A sum of squares for two coupled anharmonic coordinates

(a) A particle in two dimensions has H = −∇² + V with V = x⁴ + 9y⁴ − 2xy² (ħ²/2m = 1). E₀ is its lowest energy. Enclose E₀ between a sum of squares and a Gaussian.
(b) As in (a), with V = x⁴ + 9y⁴ − 4xy².

Bounds are rounded outwards (lower ones down, upper ones up). Gaps and percentages come from the rounded numbers as printed.

(a) For any real vector field W, H = ΣAᵢ†Aᵢ + U with Aᵢ = ∂ᵢ + Wᵢ and U = V + div W − |W|². So E₀ ≥ min U.

W = (x, y) has div W = 2 and |W|² = x² + y², so
  U = x⁴ + 9y⁴ − 2xy² − x² − y² + 2
    = (x² − y²/2 − 1/2)² + (35/4)(y² − 1/7)² + (xy − y)² + 11/7
and E₀ ≥ 11/7 > 1.57.

W = (x, 2y) has div W = 3 and |W|² = x² + 4y², so
  U = x⁴ + 9y⁴ − 2xy² − x² − 4y² + 3
    = (x² − 3/4)² + 9(y² − x/9 − 2/9)² + (7/18)(x − 4/7)² + 209/112
and E₀ ≥ 209/112 > 1.86.

W = (x − 1/4, 2y) has div W = 3 and |W|² = x² + 4y² − x/2 + 1/16, so
  U = x⁴ + 9y⁴ − 2xy² − x² − 4y² + x/2 + 47/16
    = (x² − 2/3)² + 9(y² − x/9 − 2/9)² + (2/9)(x + 1/8)² + 589/288
and E₀ ≥ 589/288 > 2.04.

W = (x − y², 2y) has div W = 3 and |W|² = y⁴ − 2xy² + x² + 4y², so
  U = x⁴ + 8y⁴ − x² − 4y² + 3
    = (x² − 1/2)² + 8(y² − 1/4)² + 9/4
and E₀ ≥ 9/4 = 2.25.

Upper bound. Let ψ² be Gaussian with variances (α, β) and mean (x₀, 0), so that its kinetic energy is 1/(4α) + 1/(4β). Here ⟨V⟩ = x₀⁴ + 6x₀²α + 3α² + 27β² − 2x₀β. With α = 1/3, β = 1/6 and x₀ = 0, E₀ ≤ (3/4 + 3/2) + (1/3 + 3/4) = 10/3 < 3.34.

So 2.25 ≤ E₀ ≤ 3.34, a gap of 34% of the zero-point energy (3.25). Numerically (uncertified) E₀ ≈ 3.245. On the same scale the lower bounds 1.57, 1.86, 2.04 and 2.25 miss it by 52%, 43%, 37% and 31%, and the upper by 2.9%.

(b) W = (x, y) has div W = 2 and |W|² = x² + y², so
  U = x⁴ + 9y⁴ − 4xy² − x² − y² + 2
    = (x² − y²/4 − 3/4)² + (143/16)(y² − 24x/143 − 15/143)² + (1/2)(xy − y)² + (71/286)(x − 45/71)² + 88/71
and E₀ ≥ 88/71 > 1.23.

W = (x − 1/3, 5y/3) has div W = 8/3 and |W|² = x² + 25y²/9 − 2x/3 + 1/9, so
  U = x⁴ + 9y⁴ − 4xy² − x² − 25y²/9 + 2x/3 + 23/9
    = (x² − y²/8 − 3/4)² + (575/64)(y² − 24x/115 − 178/1035)² + (1/4)(xy − y/2)² + (5/46)(x + 1/10)² + y²/16 + 5593/3240
and E₀ ≥ 5593/3240 > 1.72.

W = (x − 2y², 3y/2) has div W = 5/2 and |W|² = 4y⁴ − 4xy² + x² + 9y²/4, so
  U = x⁴ + 5y⁴ − x² − 9y²/4 + 5/2
    = (x² − 1/2)² + 5(y² − 9/40)² + 639/320
and E₀ ≥ 639/320 > 1.99.

Upper bound. Here ⟨V⟩ = x₀⁴ + 6x₀²α + 3α² + 27β² − 4x₀β. With α = 1/3, β = 1/6 and x₀ = 1/6, E₀ ≤ (3/4 + 3/2) + (505/1296 + 3/4 − 1/9) = 4249/1296 < 3.28.

So 1.99 ≤ E₀ ≤ 3.28, a gap of 40% of the zero-point energy (3.23). Numerically (uncertified) E₀ ≈ 3.181. On the same scale the lower bounds 1.23, 1.72 and 1.99 miss it by 60%, 45% and 37%, and the upper by 3.1%.